Moment hierarchy for the spin-1/2 XYZ model on a four-coordinated trigonal net, J = (1, 1, 1), η = 0.5, Δ = −0.3

Spins 1/2 with Pauli matrices X, Y, Z sit on an infinite four-coordinated trigonal net. Its 3D cell has twelve sites (A1 to A12), and A5(1,0,1) is A5 shifted by (1,0,1) cells. Each cell's 24 bonds form three symmetry classes:
class 1, J₁ = 1: A1–A3, A2–A7, A4–A5(1,0,1), A6–A9(0,0,1), A8–A10, A11–A12 (making dimers)
class 2, J₂ = 1: A1–A4, A1–A6, A2–A5, A2–A12(0,0,−1), A3–A5(1,1,0), A3–A9(1,0,0), A4–A7(0,−1,0), A6–A10(−1,−1,0), A7–A11(−1,0,0), A8–A9, A8–A12(0,1,−1), A10–A11 (making hexagons)
class 3, J₃ = 1: A1–A2, A3–A10, A4–A12, A5–A6(0,0,−1), A7–A8, A9–A11(−1,0,−1) (making dimers)
H = Σ J (XᵢXⱼ + η YᵢYⱼ + Δ ZᵢZⱼ) counts each bond once, with η = 0.5 and Δ = −0.3. Bound the ground-state energy per site, e.

Bounds and proved ranges are rounded outwards (lower ends down, upper ends up), and a tiny safety margin can shift even round values. Gaps and percentages come from the printed numbers.

Let x₁, x₂, x₃ be the means of ⟨XX⟩ over each class, y₁, y₂, y₃ those of ⟨YY⟩ over each class and z₁, z₂, z₃ those of ⟨ZZ⟩ over each class. Then e = 0.5 x₁ + x₂ + 0.5 x₃ + 0.25 y₁ + 0.5 y₂ + 0.25 y₃ − 0.15 z₁ − 0.3 z₂ − 0.15 z₃. One bond splits into blocks with ZZ = −1 and 1, with levels −1.2, 1.8, −0.8, 0.2. Term by term, e ≥ −2 × 1.2 = −2.4000.

Any state bounds e from above. These repeat a unit along the given cell vectors, perhaps with commuting or disjoint gates on top, so that interval arithmetic can evaluate them on the infinite lattice.
optimized unit | repeated by | e ≤
twelve unentangled spins | (1,0,0) (0,1,0) (0,0,1) | −2 + 10⁻⁶
twelve spins with 24 commuting gates exp(−iθSᶻSᶻ), one a bond, in local axes | (1,0,0) (0,1,0) (0,0,1) | −2.0066
two 12-site clusters | (1,2,0) (1,0,0) (0,0,1) | −2.0041
two 12-site clusters joined by six 4-site gates | (1,2,0) (1,0,0) (0,0,1) | −2.0062

The matrix ⟨P†Q⟩ over any list of operators is positive semidefinite in every state. A ground state averaged over symmetries keeps its energy, so entries can be equated under translations and 12 point operations, and many vanish or coincide by spin symmetries and time reversal. Optimizing over the remaining entries, or moments, is a semidefinite program, whose dual certificate is verified in interval arithmetic. The list is centred on A1, with 1 included, and reach is the sum of an operator's sites' distances from the centre, in bonds. For example, with A1, A3, A4, A2 as sites 0 to 3, the matrix's real part includes
P \ Q | X₀ | X₁ | X₂ | iZ₀Y₂ | iZ₀Y₃
X₀ | 1 | x₁ | x₂ | y₂ | y₃
X₁ | x₁ | 1 | ⟨X₁X₂⟩ | 0 | 0
X₂ | x₂ | ⟨X₁X₂⟩ | 1 | −z₂ | 0
iZ₀Y₂ | y₂ | 0 | −z₂ | 1 | ⟨Y₂Y₃⟩
iZ₀Y₃ | y₃ | 0 | 0 | ⟨Y₂Y₃⟩ | 1

rung | operators added (how many) | moments | e ≥ | relative gap to −2.0066 | seconds
1 | X, Y, Z to reach 1 (15); H's own bond strings to reach 1 (12) | 27 | −2.0197 | 0.65% | <0.1
2 | X, Y, Z to reach 3 (135); H's own bond strings to reach 3 (48) | 1197 | −2.0197 | 0.65% | 0.6
3 | other Pauli strings on bonds to reach 1 (24) | 1197 | −2.0090 | 0.12% | 0.7
4 | X, Y, Z to reach 5 (585); other Pauli strings on bonds to reach 3 (96) | 3972 | −2.0082 | 0.080% | 23

Starting from rung 3's −2.0090, each group of operators is either dropped or extended by one shell, and the extensions' gains were used to choose rung 4:
operators | e ≥ if dropped | next reach (how many) | moments | e ≥ if extended
X, Y, Z | −2.0197 | 4 (303) | 1926 | −2.0084
H's own bond strings | −2.0091 | not run | – | –
other Pauli strings on bonds | −2.0197 | 3 (96) | 2052 | −2.0084

Rung 4 raises the −2.4000 found by hand to −2.0082, with a separate certificate that isn't printed. So −2.0082 ≤ e ≤ −2.0066. Diagonalizing 12 sites with periods (1,0,0) (0,1,0) (0,0,1) gives an uncertified −2.0075. Minimizing and maximizing a mean under rung 3 and e ≤ −2.0066 bounds it too.
symmetry-averaged mean | rung 4, uncertified | best trial state | proved range
x₁ | −0.995 | −0.997 | ≤ −0.984
x₂ | −0.995 | −0.997 | ≤ −0.985
x₃ | −0.995 | −0.997 | not run
y₁ | −0.041 | −0.033 | not run
y₂ | −0.041 | −0.033 | not run
y₃ | −0.041 | −0.033 | not run
z₁ | −0.040 | −0.033 | not run
z₂ | −0.040 | −0.033 | not run
z₃ | −0.040 | −0.033 | −0.087 to 0.002
XX on A1–A7 (2 steps) | 0.993 | not run | ≥ 0.980
XX on A1–A12 (2 steps) | 0.993 | not run | ≥ 0.981
XX on A1–A11 (3 steps) | −0.993 | not run | ≤ −0.979
XX on A1–A8 (3 steps) | −0.993 | not run | not run
XX on A1–A9 (4 steps) | 0.993 | not run | not run

At other values of Δ, rung 3 and a state with commuting gates, its repeating unit and angles chosen afresh for each row, give these bounds, beside some of the rung's uncertified means:
Δ | e ≥ | e ≤ | relative gap | z₁ | z₂ | z₃ | XX on A1–A7
−0.9 | −2.0536 | −2.0264 | 1.3% | 0.18 | 0.17 | 0.18 | 0.91
−0.7 | −2.0109 | −2.0066 | 0.21% | 0.06 | 0.06 | 0.06 | 0.99
−0.5 | −2.0001 | −1.9999 | 0.010% | 0.00 | 0.00 | 0.00 | 1.00
−0.1 | −2.0343 | −2.0264 | 0.39% | −0.08 | −0.08 | −0.08 | 0.97
0.1 | −2.0748 | −2.0588 | 0.78% | −0.12 | −0.12 | −0.12 | 0.95
0.5 | −2.2049 | −2.1581 | 2.2% | −0.21 | −0.21 | −0.21 | 0.85